Deep tunnelling of CD₃ in 3-methylcyclopent-2-en-1-one

The CD₃ group of 3-methylcyclopent-2-en-1-one (SMILES CC1=CC(=O)CC1) turns about its C–C bond. In cm⁻¹, on 2π-periodic functions,

H = −2.83 d²/dφ² + V, V = 534(1 − cos 3φ)/2 − 16(1 − cos 6φ)/2.

V was fitted to MP2/def2-TZVP energies along a relaxed scan, and F = 2.83 comes from the reduced moment of inertia; the rounded numbers define H.

The ground state, of energy E₀, has period 2π/3. The lowest level whose state gains a phase exp(2πi/3) over that angle lies higher by δ. Bound δ without subtracting two energies. All claims are about this model, not about experiment.

Bounds on E₀, δ and the integrals M and R are rounded outwards (lower ones down, upper ones up), but the tabulated q± and ψ± to the nearest. Ratios, percentages and bounds on δ come from the printed numbers.

Put θ = 3φ, let ψ be the ground state, and write M = ∫ψ² dθ and R = ∫ψ⁻² dθ over one period. Write the other state as fψ, with f(θ + 2π) = exp(2πi/3)f(θ). Then δ = min 25.47∫ψ²|f′|²/∫ψ²|f|². Over any period f changes by √3|f|, so by Cauchy–Schwarz 3|f|² ≤ R∫ψ²|f′|², and δ ≥ 76.41/(MR). Since 4·16 < 534, V rises all the way from θ = 0 to π, and ψ falls. Now try f = 1 + (exp(2πi/3) − 1)t, with t(θ) = R⁻¹∫₀^θ ψ⁻². It has |f|² = 1 − 3t(1 − t), and ψ²t ≤ θ/R up to π, so ∫ψ²|f|² ≥ M − 3π²/R and δ ≤ 76.41/(MR − 3π²).

A rough E₀ is enough. With c = cos θ, exp(2.04c) has local energy 145.004 − 215.0412c + 121.996c² ≥ 50.2, which is Barta's lower bound. The state cos^8(θ/2) has ⟨c⟩ = 8/9 and energy 25.47·8²/60 + 534/18 − 16·17/(9·10) ≈ 27.17 + 29.67 − 3.02. So 50.2 ≤ E₀ ≤ 53.9.

Start at the barrier top with ψ = 1, ψ′ = 0, and follow ψ″ = qψ, q = (V − E₀)/25.47, into the well. By Sturm's comparison a larger q makes ψ larger. On 6 steps of 30°, use q₊ = (max V − 50.2)/25.47 or q₋ = (min V − 53.9)/25.47, with values of ψ± at each step's end:

θ | V | q₋ | q₊ | ψ₋ | ψ₊
180° to 150° | 534.0 to 494.2 | 17.29 | 18.99 | 4.47 | 4.95
150° to 120° | 494.2 to 388.5 | 13.14 | 17.43 | 31.5 | 44.5
120° to 90° | 388.5 to 251.0 | 7.739 | 13.28 | 155 | 322
90° to 60° | 251.0 to 121.5 | 2.654 | 7.884 | 472 | 1600
60° to 30° | 121.5 to 31.8 | −0.8688 | 2.799 | 844 | 4950
30° to 0° | 31.8 to 0.0 | −2.116 | −0.7235 | held | 9070

The first entries are cosh(4.158π/6) and cosh(4.358π/6). ψ₋ is held constant from the step on which it would turn down, since the true ψ keeps rising. Integrating exactly, M ≤ 2∫ψ₊² ≤ 6.65×10⁷ and R ≤ 2∫ψ₋⁻² ≤ 0.482, which already proves δ ≥ 2.38×10⁻⁶ cm⁻¹. The table refines the steps, and its starred rows use 53.662 ≤ E₀ ≤ 53.663, from 11 plane waves and a Schur complement.

steps | M | R | δ | upper/lower | time
6 | [1330000, 6.65×10⁷] | [0.459, 0.482] | [2.38×10⁻⁶, 0.000126] | 53 | 2 ms
20 | [5790000, 2.03×10⁷] | [0.4599, 0.4648] | [8.09×10⁻⁶, 2.87×10⁻⁵] | 3.5 | 4 ms
100 | [9150000, 1.32×10⁷] | [0.4605, 0.4630] | [1.25×10⁻⁵, 1.82×10⁻⁵] | 1.46 | 9 ms
500 | [1.00×10⁷, 1.21×10⁷] | [0.4607, 0.4627] | [1.36×10⁻⁵, 1.66×10⁻⁵] | 1.22 | 40 ms
2500 | [1.01×10⁷, 1.19×10⁷] | [0.4608, 0.4627] | [1.38×10⁻⁵, 1.65×10⁻⁵] | 1.20 | 200 ms
2500* | [1.0282×10⁷, 1.0375×10⁷] | [0.462487, 0.462510] | [1.592×10⁻⁵, 1.607×10⁻⁵] | 1.0094 | 200 ms
20000* | [1.0322×10⁷, 1.0335×10⁷] | [0.4624966, 0.4624999] | [1.5985×10⁻⁵, 1.6006×10⁻⁵] | 1.0013 | 1.4 s

At 2500 steps the rough E₀ accounts for 95% of ln(upper/lower). In the end E₀ is known to 0.001 cm⁻¹ and δ to 2.1×10⁻⁸, or 0.13% of itself; subtraction would need both levels to 10 digits (uncertified, it gives 1.5996×10⁻⁵). Half a tunnelling period of the CD₃ group in 3-methylcyclopent-2-en-1-one is about 1.0×10⁻⁶ s. Mathieu's deep-well formula 152.82·√(2/π)·s^(3/4)·exp(−4√s), with s = 534/25.47 ≈ 20.9658 and the term −16(1 − cos 6φ)/2 ignored, gives 1.33×10⁻⁵, or 0.832 times the lower bound.

Gaps and ratios use the printed bounds unless stated. Intermediate decimals and uncertified values are each rounded from full precision. The final bounds are the row with 20000 steps, and the worked staircase is the first row.